Bounding an observable with 2-RDM conditions: one Ge–Ge σ bond and two Ge–H σ bonds of digermane with its Ge1–Ge2 bond stretched to 3.50 Å

Digermane (Ge₂H₆, SMILES [GeH3][GeH3], with its heavy atoms numbered from the left), with its Ge1–Ge2 bond stretched from 2.36 to 3.50 Å. Bond lengths in Å: Ge1–H3, Ge1–H4 1.50. We keep 6 electrons in 6 localized RHF/def2-SVP orbitals, and freeze the other 64. Filled in the mean field: 1 = σ(Ge1–H3), 2 = σ(Ge1–H4), 3 = σ(Ge1–Ge2). Empty: 4 = σ*(Ge1–Ge2), 5 = σ*(Ge1–H3), 6 = σ*(Ge1–H4).

H = Σ h_pq E_pq + ½ Σ (pq|rs)(E_pq E_rs − δ_qr E_ps), where E_pq = a_p†a_q + b_p†b_q, and a and b annihilate up and down electrons. Our bounds are for this finite model, defined by these rounded integrals, with h_pq = h_qp, (pq|rs) = (qp|rs) = (rs|pq) and all others zero. Repulsion integrals under 10 were replaced by their mean field. All energies are in millihartree.
h11 = −2110, h22 = −2110, h33 = −1582, h44 = −1386, h55 = −1475, h66 = −1475, h12 = −77, h13 = −60, h14 = −8, h15 = −46, h16 = −70, h23 = −60, h24 = −8, h25 = −70, h26 = −46, h34 = −277, h35 = −57, h36 = −57, h45 = −28, h46 = −28, h56 = −49
(11|11) = 571, (11|22) = 269, (11|33) = 220, (11|44) = 230, (11|55) = 479, (11|66) = 289, (22|22) = 571, (22|33) = 220, (22|44) = 230, (22|55) = 289, (22|66) = 479, (33|33) = 348, (33|44) = 308, (33|55) = 234, (33|66) = 234, (44|44) = 299, (44|55) = 238, (44|66) = 238, (55|55) = 448, (55|66) = 300, (66|66) = 448
(14|14) = 13, (15|15) = 112, (16|16) = 16, (24|24) = 13, (25|25) = 16, (26|26) = 112, (34|34) = 90, (35|35) = 14, (36|36) = 14, (45|45) = 14, (46|46) = 14, (56|56) = 18
(11|14) = −22, (11|15) = −87, (11|25) = 35, (11|26) = 39, (11|34) = 69, (11|35) = 34, (11|45) = 24, (11|46) = −16, (11|56) = 23, (22|15) = 39, (22|16) = 35, (22|24) = −22, (22|26) = −87, (22|34) = 69, (22|36) = 34, (22|45) = −16, (22|46) = 24, (22|56) = 23, (33|13) = 10, (33|14) = 20, (33|15) = 28, (33|23) = 10, (33|24) = 20, (33|26) = 28, (33|56) = −12, (44|14) = 14, (44|15) = 27, (44|24) = 14, (44|26) = 27, (55|14) = −15, (55|15) = −70, (55|25) = 22, (55|26) = 36, (55|34) = 71, (55|35) = 22, (55|45) = 14, (55|56) = 13, (66|15) = 36, (66|16) = 22, (66|24) = −15, (66|26) = −70, (66|34) = 71, (66|36) = 22, (66|46) = 14, (66|56) = 13
(13|15) = 12, (13|34) = 11, (14|15) = 15, (15|34) = 13, (16|56) = 13, (23|26) = 12, (23|34) = 11, (24|26) = 15, (25|56) = 13, (26|34) = 13, (35|45) = 12, (36|46) = 12

We want two-sided bounds on A = n2, the number of electrons in σ(Ge1–H4), in the lowest singlet. Which conditions matter for it? The variational 2-RDM (two-electron reduced density matrix) lower bound, or bootstrap, is a semidefinite program. Its unknowns are the one- and two-body moments (expectation values), and it minimizes ⟨H⟩ under conditions that the true state meets. The moments that it finds, the minimizer, need not be those of any state. They can be taken real, and averaged over spin rotations. We start with the sum rules ⟨N⟩ = 6, ⟨E_pq N⟩ = 6⟨E_pq⟩ and ⟨S²⟩ = 0, and with ⟨O†O⟩ ≥ 0 for every O that removes two electrons (the P condition), adds two (Q) or moves one (G). To bound A, we minimize ⟨A⟩ or ⟨−A⟩ instead, with the ceiling ⟨H⟩ ≤ −7323.32, which is just above the energy of multireference CISD (up to two electrons moved from 222000 or 220200). We build several such CI states with the help of the exact eigenvector, and pick one with a small error. At each step we try further conditions, going on to larger ones, up to a limit, if none gains much. We shortlist them by their results, and from that list keep the cheapest that narrows the range at least two thirds as much as the best. Tables also give the gain in the energy bound.

For orbital 1, say, α1 = a1†a1, β1 = b1†b1, α1′ = 1 − α1, n1 = E11, m1 = 2 − n1, S1 is its spin, and z1, s1 and d1 project on zero, single and double occupation. A configuration lists the number of electrons in each orbital. We compare with a trial state, here the lowest singlet eigenvector, at −7323.614. Its main configurations, with their weights rounded down, are 222000 92.2%, 220200 5.4%, 022020 0.79%, 202002 0.79%, 211200 0.13%, 121200 0.13%. Numbers are computed in floating point unless they are called proved. Proved bounds are rounded outwards. Unproved energies and gains can be off by 1 in their last digit, as we round them so that they add up. Working uses the printed numbers, an expectation value given without working uses the unrounded moments, and a 0 may be a small number rounded.

The trial state has ⟨A⟩ = 1.9789. Adding λA to H, made Hermitian, would change its energy by λ⟨A⟩ − ½χλ² to second order, with χ = 0.0765 per hartree. So actual states with a small extra energy g can shift ⟨A⟩ by about √(2χg). P, Q and G bound the energy by −7326.156, which is g = 2.836 below the ceiling, and that suggests a range of ±0.0208. Diagonalizing H + λA for all λ shows that actual singlet states within that g shift it by −0.0267 and +0.0155 at most.

Step 1. The range is 1.9465 to 1.9927, a width of 0.0462. We always look at the end that is further from the trial state's value. Here that is the lower end, the minimizer of ⟨A⟩. We show a few of the moments, rounded, in units of 10⁻⁴. We mostly pick ones that differ a lot from the trial state's, or that A or a test below depends on.
moment | meaning | trial state | minimizer
d5 | σ*(Ge1–H3) doubly occupied | 88 | 110
m2 | holes in σ(Ge1–H4) | 211 | 535
n2 | electrons in σ(Ge1–H4) | 19789 | 19465
n6 | electrons in σ*(Ge1–H4) | 188 | 411
m3n4 | holes in σ(Ge1–Ge2) times electrons in σ*(Ge1–Ge2) | 2291 | 2503
E32 | an electron from σ(Ge1–H4) to σ(Ge1–Ge2) | 135 | 289
E62² | a pair from σ(Ge1–H4) to σ*(Ge1–H4) | −1834 | −2597
Against the trial state, the minimizer changes the terms of H that move no electrons by +22.40. Among the others, it saves most on moving a pair from σ(Ge1–H4) to σ*(Ge1–H4) (−8.55).
With K = n4 + n5 + n6 electrons excited, ⟨K(K − 1)⟩/⟨K⟩ would be 1 for double excitations alone. It is 1.06 in the trial state and 1.55 in the minimizer, whose excitations come in larger bunches.

In the first two steps we search separately for broken equations ⟨[H, E_pq]⟩ = 0, and may reserve a numbered test for one of them, even if other kinds of test promise more. To find the other numbered tests, we scan thousands of simple inequalities at the minimizer, and pick a few that it breaks, favouring short ones with a large estimated gain.

(1) An eigenstate's energy doesn't change to first order when σ(Ge1–Ge2) is rotated into σ(Ge1–H4), so ⟨[H, E23]⟩ = 0. We write out the commutator's largest terms, with the moments as plain numbers, and add the others last.
⟨[H, E23]⟩ = ⟨−77 E42E43 + 50 m3 − 207 E32 − 78 E32n4 + 128 m3E32 − 50 m2 − 77 E42E34 + …⟩ = −77(0.0858) + 50(0.1263) − 207(0.0289) − 78(0.0526) + 128(0.0234) − 50(0.0535) − 77(−0.025) + 3.51 ≈ −4.62, which is impossible.

(2) An odd number of electrons in σ*(Ge1–Ge2) leaves a net spin. With Y = n4 − 1 and T = S4 + 2 S5, Y + 2Tz is odd, so its square is at least 1, and averaging over rotations gives 3Y² + 4T² ≥ 3.
⟨Y²⟩ = ⟨1 − n4 + 2 d4⟩ = 10000 − 1412 + 2(666) = 9920
⟨T²⟩ = ⟨¾ s4 + 3 s5 + 4 S4·S5⟩ = ¾(79) + 3(9) + 4(−10) ≈ 46
⟨3Y² + 4T² − 3⟩ = 3(9920) + 4(46) − 30000 = −56, which is impossible. The trial state gives 62.

Erdahl's T1 condition is ⟨O†O + OO†⟩ ≥ 0 for any sum O of products of three annihilators. The three-body terms cancel.
(3) This tests the amplitude for moving an electron from σ*(Ge1–H3) to σ*(Ge1–H4) with the T1 operators u = b3a4a6, v = b3a4a5 and w = a2a4b4, writing (u,v) for ⟨u†v + vu†⟩.
(u,u) = ⟨β3α4α6 + β3′α4′α6′⟩ = ⟨½ m3 − ¼ m3n4 − ¼ m3n6 + ¼ n4n6 − ⅓ S3·S4 − ⅓ S3·S6 + ⅓ S4·S6⟩ = ½(1263) − ¼(2503) − ¼(268) + ¼(279) − ⅓(−2) − ⅓(−2) + ⅓(−22) = 2.5
(v,v) = ⟨β3α4α5 + β3′α4′α5′⟩ = ⟨½ m3 − ¼ m3n4 − ¼ m3n5 + ¼ n4n5 − ⅓ S3·S4 − ⅓ S3·S5 + ⅓ S4·S5⟩ = ½(1263) − ¼(2503) − ¼(190) + ¼(181) − ⅓(−2) − ⅓(0) + ⅓(−10) ≈ 0.8
(w,w) = ⟨α2α4β4 + α2′α4′β4′⟩ = ⟨½ m2 + d4 − ½ m2n4⟩ = ½(535) + 666 − ½(469) = 699
(u,v) = ⟨−a6†a5β3′ + a6†a5α4⟩ = ⟨−⅓ E65m3 + ⅙ E65n4 + ⅙ E63E35 − ⅙ E45E64⟩ = −⅓(−147) + ⅙(−104) + ⅙(−54) − ⅙(37) = 16.5
(u,w) = ⟨−a6†b3†b4a2⟩ = ⟨−⅙ E32E64 − ⅓ E62E34⟩ = −⅙(182) − ⅓(183) ≈ −91
(v,w) = ⟨−a5†b3†b4a2⟩ = ⟨−⅙ E32E54 − ⅓ E52E34⟩ = −⅙(−24) − ⅓(4) ≈ 2.7
For O = 8u − 6v + w, (O,O) = 64(2.5) + 36(0.8) + 699 − 96(16.5) + 16(−91) − 12(2.7) ≈ −2185, which is impossible. The trial state gives 713.

T2 is like T1, but for products of a creator followed by two annihilators. Braces limit O to some orbitals. Three sets in braces give the orbitals for each of O's three factors. Doublet or quartet limits O to that spin. We can ask that a few orbitals have a positive reduced density matrix, with only the electron numbers and spins that the other orbitals can complete. Its higher moments are new unknowns, shared with any other condition on those orbitals. The Brillouin conditions are ⟨[H, E_pq]⟩ = 0, which holds in any eigenstate.
A condition's cost is its number of Lagrange multipliers: one for an equation or inequality, and r(r + 1)/2 for each spin block with r rows, which makes 2034 for P, Q and G.
To search for good orbitals for a type of condition, we estimate the gains of many choices for the end that we look at, solve with up to three of the most promising, and list the best for that end. Other candidates may just take the orbitals of a numbered test. In all we solve with 17 conditions, and list 10. From a long list like this one we also drop some at random, but never the best of all for that end.
condition | cost | energy gain | least ⟨A⟩ | greatest ⟨A⟩ | width
(3) alone | 1 | 0.080 | 1.9474 | 1.9927 | 0.0453
(1) alone | 1 | 0.000 | 1.9477 | 1.9923 | 0.0446
(2) alone | 1 | 0.000 | 1.9465 | 1.9927 | 0.0462
(3) with any coefficients | 6 | 0.085 | 1.9474 | 1.9927 | 0.0453
Brillouin conditions | 15 | 0.000 | 1.9486 | 1.9922 | 0.0436
(2) for every choice of orbitals | 30 | 0.001 | 1.9465 | 1.9927 | 0.0462
density matrix of {4,5,6} | 105 | 0.417 | 1.9501 | 1.9922 | 0.0421
quartet T2 on {2,4,5,6} | 300 | 0.605 | 1.9519 | 1.9919 | 0.0400
density matrices of {1,2,6}, {2,5,6} and {4,5,6} | 315 | 0.658 | 1.9523 | 1.9917 | 0.0394
T1 on {3}{1,2,4,6}{3,4,5,6} | 345 | 0.688 | 1.9526 | 1.9916 | 0.0390
The Brillouin conditions close 0% of the energy gap, and 6% of the range. We keep quartet T2 on {2,4,5,6}.

Step 2. We look at the lower end, the minimizer of ⟨A⟩.
moment | meaning | trial state | minimizer
m2 | holes in σ(Ge1–H4) | 211 | 481
n2 | electrons in σ(Ge1–H4) | 19789 | 19519
n6 | electrons in σ*(Ge1–H4) | 188 | 376
n5n6 | electrons in σ*(Ge1–H3) times electrons in σ*(Ge1–H4) | 4 | 84
E62² | a pair from σ(Ge1–H4) to σ*(Ge1–H4) | −1834 | −2490
⟨K(K − 1)⟩/⟨K⟩ is 1.43, against 1.06 in the trial state.

(4) This tests the amplitude for moving a pair from σ*(Ge1–H3) to σ*(Ge1–H4) with the T2 operators u = E65a1, v = E56a1 and w = E64a5.
(u,u) = ⟨n5 − ½ m1n5 + ½ m1n6 − ½ n5n6 − 2 S5·S6⟩ = 218 − ½(417) + ½(103) − ½(84) − 2(0) = 19
(v,v) = ⟨n6 + ½ m1n5 − ½ m1n6 − ½ n5n6 − 2 S5·S6⟩ = 376 + ½(417) − ½(103) − ½(84) − 2(0) = 491
(w,w) = ⟨n6 + ½ n4n5 − ½ n4n6 − ½ n5n6 − 2 S4·S6⟩ = 376 + ½(183) − ½(214) − ½(84) − 2(−19) = 356.5
(u,v) = ⟨E65²⟩ = 103
(u,w) = ⟨½ E51E45 − ½ E61E46⟩ = ½(−9) − ½(81) = −45
(v,w) = 0
For O = 9u − 2v + w, (O,O) = 81(19) + 4(491) + 356.5 − 36(103) + 18(−45) − 4(0) = −658.5, which is impossible. The trial state gives 1202.

T2′ extends T2 by letting each of its two squares add its own single annihilators, on any of the same orbitals, to O. A triangle inequality says that the probabilities of an occupation pattern on three spin orbitals and of its opposite have a nonnegative sum. The stability condition is ⟨[O†, [H, O]]⟩ ≥ 0 for every combination O of the E_pq, which keeps N and S and so can't lower the energy.
We solve with 22 conditions, and list 10.
condition | cost | energy gain | least ⟨A⟩ | greatest ⟨A⟩ | width
(4) with any coefficients | 6 | 0.008 | 1.9519 | 1.9919 | 0.0400
Brillouin conditions | 15 | 0.006 | 1.9534 | 1.9914 | 0.0380
T2 on {5,6}†{1,4}{5,6} | 172 | 0.040 | 1.9522 | 1.9919 | 0.0397
all triangle inequalities | 440 | 0.004 | 1.9519 | 1.9919 | 0.0400
T2 on {1,2,3,4,6}†{6}{2,3,4} | 585 | 0.318 | 1.9549 | 1.9914 | 0.0365
T2′ on {2,3,4,6}†{6}{2,3,4} | 606 | 0.260 | 1.9544 | 1.9916 | 0.0372
stability condition | 666 | 0.000 | 1.9519 | 1.9919 | 0.0400
T1 on {1,2,3,4,6} | 875 | 0.857 | 1.9595 | 1.9901 | 0.0306
T1 on {2,3}{3,4,5,6}{1,2,4,5,6} | 1264 | 1.083 | 1.9611 | 1.9891 | 0.0280
T2 on {2,3,4,6}†{4,6}{2,3,4,6} | 1386 | 0.319 | 1.9550 | 1.9914 | 0.0364
We keep T1 on {1,2,3,4,6}.

Step 3. We look at the lower end, the minimizer of ⟨A⟩.
moment | meaning | trial state | minimizer
d5 | σ*(Ge1–H3) doubly occupied | 88 | 99
m2 | holes in σ(Ge1–H4) | 211 | 405
n2 | electrons in σ(Ge1–H4) | 19789 | 19595
m1n4 | holes in σ(Ge1–H3) times electrons in σ*(Ge1–Ge2) | 76 | 180
E62² | a pair from σ(Ge1–H4) to σ*(Ge1–H4) | −1834 | −2353
⟨K(K − 1)⟩/⟨K⟩ is 1.29, against 1.06 in the trial state.

(5) This tests the amplitude for moving two electrons from σ(Ge1–H3) and σ*(Ge1–Ge2) to σ(Ge1–Ge2) and σ*(Ge1–H3) with the T1 operators u = b1a4a5, v = a1b1a5 and w = a3a5b5.
(u,u) = ⟨β1α4α5 + β1′α4′α5′⟩ = ⟨½ m1 − ¼ m1n4 − ¼ m1n5 + ¼ n4n5 − ⅓ S1·S4 − ⅓ S1·S5 + ⅓ S4·S5⟩ = ½(232) − ¼(180) − ¼(399) + ¼(135) − ⅓(−2) − ⅓(−2) + ⅓(−7) = 4
(v,v) = ⟨α1β1α5 + α1′β1′α5′⟩ = ⟨½ n5 + z1 − ½ m1n5⟩ = ½(210) + 104 − ½(399) = 9.5
(w,w) = ⟨α3α5β5 + α3′α5′β5′⟩ = ⟨½ m3 + d5 − ½ m3n5⟩ = ½(1221) + 99 − ½(116) = 651.5
(u,v) = ⟨a4†a1β1′ − a4†a1α5⟩ = ⟨½ E41m1 − ⅙ E41n5 + ⅙ E51E45⟩ = ½(2) − ⅙(8) + ⅙(−10) = −2
(u,w) = ⟨a3†b5†b1a4⟩ = ⟨⅙ E31E54 + ⅓ E51E34⟩ = ⅙(45) + ⅓(168) = 63.5
(v,w) = ⟨−a3†b5†b1a1⟩ = ⟨−½ E31E51⟩ = −½(−37) = 18.5
For O = 10u + 3v − w, (O,O) = 100(4) + 9(9.5) + 651.5 + 60(−2) − 20(63.5) − 6(18.5) = −364, which is impossible. The trial state gives 338.

(6) This tests the amplitude for moving two electrons from σ(Ge1–H3) and σ*(Ge1–Ge2) to σ(Ge1–Ge2) and σ*(Ge1–H3) with the T2 operators u = b5†a4a5, v = b3†a1a5 and w = b1†a3a5.
(u,u) = ⟨α4α5β5′ + α4′α5′β5⟩ = ⟨½ n5 − d5 + ⅔ S4·S5⟩ = ½(210) − 99 + ⅔(−7) ≈ 1.3
(v,v) = ⟨α1β3′α5 + α1′β3α5′⟩ = ⟨½ m1 − ¼ m1m3 − ¼ m1n5 + ¼ m3n5 + ⅓ S1·S3 + ⅓ S1·S5 + ⅓ S3·S5⟩ = ½(232) − ¼(124) − ¼(399) + ¼(116) + ⅓(−8) + ⅓(−2) + ⅓(−3) ≈ 9.9
(w,w) = ⟨β1′α3α5 + β1α3′α5′⟩ = ⟨½ m3 − ¼ m1m3 + ¼ m1n5 − ¼ m3n5 + ⅓ S1·S3 + ⅓ S1·S5 + ⅓ S3·S5⟩ = ½(1221) − ¼(124) + ¼(399) − ¼(116) + ⅓(−8) + ⅓(−2) + ⅓(−3) ≈ 646
(u,v) = ⟨−a1†b5†b3a4⟩ = ⟨−⅙ E13E54 − ⅓ E53E14⟩ = −⅙(13) − ⅓(−11) = 1.5
(u,w) = ⟨−a3†b5†b1a4⟩ = ⟨−⅙ E31E54 − ⅓ E51E34⟩ = −⅙(45) − ⅓(168) = −63.5
(v,w) = ⟨−a3†b3†b1a1⟩ = ⟨−½ E31²⟩ = −½(139) = −69.5
For O = 9u + 4v + w, (O,O) = 81(1.3) + 16(9.9) + 646 + 72(1.5) + 18(−63.5) + 8(−69.5) ≈ −681, which is impossible. The trial state gives 204.

We solve with 24 conditions, and list 10.
condition | cost | energy gain | least ⟨A⟩ | greatest ⟨A⟩ | width
Brillouin conditions | 15 | 0.004 | 1.9606 | 1.9898 | 0.0292
T1 on {5}{1,3}{1,4,5} | 51 | 0.054 | 1.9598 | 1.9899 | 0.0301
density matrices of {1,2,5} and {1,5,6} | 210 | 0.085 | 1.9604 | 1.9899 | 0.0295
T2 on {1,3,5}†{5}{1,3,4} | 216 | 0.158 | 1.9608 | 1.9895 | 0.0287
T1 on {1,3,4,5} | 220 | 0.223 | 1.9609 | 1.9891 | 0.0282
T2′ on {1,4,5} | 606 | 0.074 | 1.9600 | 1.9898 | 0.0298
T2 on {1,3,4,5}†{5}{1,2,3,4} | 664 | 0.224 | 1.9614 | 1.9892 | 0.0278
T1 on {1,2,3,4,5} | 875 | 0.481 | 1.9637 | 1.9882 | 0.0245
T2′ on {1,3,4,5}†{4,5}{1,3,4,5} | 1806 | 0.280 | 1.9617 | 1.9889 | 0.0272
quartet T2 on {1,2,3,4,5,6}†{1,4,5,6}{3,4,5,6} | 1830 | 0.579 | 1.9648 | 1.9878 | 0.0230
We keep T1 on {1,2,3,4,5}.

Step 4. We look at the lower end, the minimizer of ⟨A⟩.
moment | meaning | trial state | minimizer
m2 | holes in σ(Ge1–H4) | 211 | 363
n2 | electrons in σ(Ge1–H4) | 19789 | 19637
n6 | electrons in σ*(Ge1–H4) | 188 | 298
E32 | an electron from σ(Ge1–H4) to σ(Ge1–Ge2) | 135 | 215
E62² | a pair from σ(Ge1–H4) to σ*(Ge1–H4) | −1834 | −2268
⟨K(K − 1)⟩/⟨K⟩ is 1.25, against 1.06 in the trial state.

We solve with 16 conditions, and list 8.
condition | cost | energy gain | least ⟨A⟩ | greatest ⟨A⟩ | width
Brillouin conditions | 15 | 0.005 | 1.9645 | 1.9878 | 0.0233
T1 on {1,2,5,6} | 220 | 0.032 | 1.9641 | 1.9881 | 0.0240
T2 on {5,6}†{1,2}{4,5,6} | 378 | 0.032 | 1.9640 | 1.9881 | 0.0241
T2 on {1,5,6} | 423 | 0.009 | 1.9638 | 1.9882 | 0.0244
all triangle inequalities | 440 | 0.000 | 1.9637 | 1.9882 | 0.0245
density matrix of {3,4,5,6} | 860 | 0.150 | 1.9657 | 1.9877 | 0.0220
quartet T2 on {1,2,3,4,5,6}†{1,2,6}{2,3,4,5,6} | 2628 | 0.239 | 1.9666 | 1.9872 | 0.0206
all of T1 | 2695 | 0.362 | 1.9682 | 1.9866 | 0.0184
We keep all of T1.

For comparison, we add whole conditions to P, Q and G in place of ours.
condition | cost | energy gap | width | width with the Brillouin conditions too
all of T1 | 2695 | 0.237 | 0.0184 | 0.0176
all of T2′ | 30201 | 0.022 | 0.0140 | 0.0134

For the conditions that we kept, the Lagrange multipliers write A and −A as constants plus terms with nonnegative expectation values (sum-of-squares certificates, too long to print). Rounding them and the trial state, checking in exact arithmetic and rounding the result outwards proves 1.9681 ≤ ⟨A⟩ ≤ 1.9867.